Replacing the long-range repulsion in a C₁₂H₁₂ hydrocarbon with one hexagon by a short-range lower bound

The molecule is C₁₂H₁₂, with the SMILES C=CC(=C)C1=CC(=C)C=CC1=C. Its 12 carbons, numbered in that order, have one π orbital each, and the 12 bonds are 1–2–3–4, 5–6–7–8, 9–10–11–12, 3–5, 5–11 and 7–9. The Hamiltonian is H = −t Σ hᵢⱼ + U Σ nᵢ↑nᵢ↓ + Σ Vᵢⱼ(nᵢ − 1)(nⱼ − 1), where hᵢⱼ = Σσ (c†ᵢσ cⱼσ + h.c.) hops along a bond. Here t = 2.4 eV and U = 11.26 eV. The geometry is idealized as flat, with bonds of 1.4 Å, regular rings, radial bonds from the rings and 120° angles in the chains; 1–2–3–5 and 2–3–5–11 are trans. The last sum has each pair of atoms once. At r Å apart, Vᵢⱼ is Ohno's form U/√(1 + (Ur/14.4)²) rounded to 0.01 eV, which at the shortest distances gives 7.59 eV at 1.40 Å, 5.25 eV at 2.425 Å and 4.68 eV at 2.80 Å.

E₀ is the lowest energy of this finite Pariser–Parr–Pople model with 12 π electrons. How much of the repulsion can a short-range model keep, while staying below it as an operator?

Bounds are rounded outwards (lower ones down, upper ones up), and the uniform repulsion W is rounded down. Errors come from the printed numbers.

Up to one-body terms the repulsion is ½Σᵢⱼ Vᵢⱼnᵢnⱼ, with Vᵢᵢ = U. Some of its rows are:
atom 1: 11.26, 7.59, 5.25, 4.68, 3.67, 3.28, 2.51, 2.20, 2.20, 2.31, 2.87, 2.77
atom 2: 7.59, 11.26, 7.59, 5.25, 5.25, 4.68, 3.28, 2.77, 2.77, 2.87, 3.67, 3.28
atom 3: 5.25, 7.59, 11.26, 7.59, 7.59, 5.25, 3.67, 2.87, 3.28, 3.67, 5.25, 4.68
atom 4: 4.68, 5.25, 7.59, 11.26, 5.25, 3.67, 2.87, 2.31, 2.77, 3.28, 4.68, 5.25
atom 5: 3.67, 5.25, 7.59, 5.25, 11.26, 7.59, 5.25, 3.67, 4.68, 5.25, 7.59, 5.25
atom 6: 3.28, 4.68, 5.25, 3.67, 7.59, 11.26, 7.59, 5.25, 5.25, 4.68, 5.25, 3.67

Put xᵢ = nᵢ − 1, so that Σxᵢ = 0; all eigenvalues below are on such neutral vectors. If V − W is positive semidefinite on them, dropping ½x·(V − W)x can only lower the energy. This is Onsager's argument, and it leaves the repulsion W and a one-body potential. The simpler model's ground state, tried in the full H, also gives an upper bound. A uniform on-site W can be as large as V's least eigenvalue, 1.635 eV, whose charge pattern is (0.07, −0.19, 0.37, −0.11, −0.52, 0.34, −0.31, 0.07, 0.24, −0.26, 0.43, −0.11). With W = 1.63 eV, the dropped term's mean in H's numerical ground state is spread over V's eigenvectors as follows.

eigenvalue v | ⟨x²⟩ along it | ½(v − 1.63)⟨x²⟩
1.635 | 0.7193 | 0.002
2.119 | 0.6599 | 0.161
2.469 | 0.5478 | 0.230
3.091 | 0.6018 | 0.440
3.767 | 0.5133 | 0.548
4.407 | 0.4518 | 0.627
6.222 | 0.1784 | 0.410
7.405 | 0.2280 | 0.658
8.909 | 0.1560 | 0.568
13.644 | 0.1146 | 0.688
19.246 | 0.0456 | 0.402

A small semidefinite program then chooses, for each of three ranges, a W that is positive semidefinite on neutral vectors and makes that mean nearly least, and V − W ⪰ 0 is checked exactly after rounding. The longest-ranged W is not shown. The table has each entry where some W isn't 0.

atom or pair | V | W on-site | W up to one bond
1 | 11.26 | 4.28 | 6.27
2 | 11.26 | 1.38 | 4.66
3 | 11.26 | 1.06 | 3.97
4 | 11.26 | 3.38 | 4.42
5 | 11.26 | 1.17 | 3.28
6 | 11.26 | 2.86 | 4.35
7 | 11.26 | 0.32 | 3.21
8 | 11.26 | 5.89 | 5.09
9 | 11.26 | 2.63 | 4.83
10 | 11.26 | 2.19 | 4.43
11 | 11.26 | 0.86 | 3.31
12 | 11.26 | 4.39 | 4.42
1–2 | 7.59 | 0 | 2.07
2–3 | 7.59 | 0 | 1.29
3–4 | 7.59 | 0 | 1.19
3–5 | 7.59 | 0 | 1.02
5–6 | 7.59 | 0 | 0.92
5–11 | 7.59 | 0 | 0.94
6–7 | 7.59 | 0 | 1.08
7–8 | 7.59 | 0 | 0.83
7–9 | 7.59 | 0 | 0.92
9–10 | 7.59 | 0 | 1.74
10–11 | 7.59 | 0 | 0.83
11–12 | 7.59 | 0 | 1.02

Each interacting model's energy is certified by Barta's inequality in Lieb's cone of spin-reflection-positive states, in about 11 s. The best determinant found, which breaks spin symmetry with |n↑ − n↓| up to 0.69, gives −23.463 eV, which is 1.804 eV above the last row's upper bound. Errors are measured from that bound, as shares of this correlation energy.

W | largest eigenvalue of V − W | dropped term's mean in H's state | Σ⟨nᵢ↑nᵢ↓⟩ in the simpler model | E₀ ≥ | E₀ ≤ | lower bound's error
none (Hartree) | 19.25 | 8.171 | 3.00 | −35.536 | −22.535 | 569%
uniform on-site | 17.62 | 4.734 | 2.63 | −30.951 | −23.933 | 315%
on-site | 16.86 | 3.287 | 2.36 | −29.107 | −24.552 | 213%
up to one bond | 12.57 | 1.635 | 2.27 | −27.095 | −25.012 | 101%
up to two bonds | 9.03 | 0.795 | 2.18 | −26.122 | −25.197 | 47%
all of V | 0.00 | 0.000 | 2.11 | −25.268 | −25.267 | –

Cutting V off in the fluctuations x, while keeping the one-body potential, isn't safe. Taking U alone or U and the bonds' Vᵢⱼ as W leaves least eigenvalues of −9.63 and −11.24 eV in V − W, and gives energies of about −14.558 and −33.704 eV, the first of which is above E₀.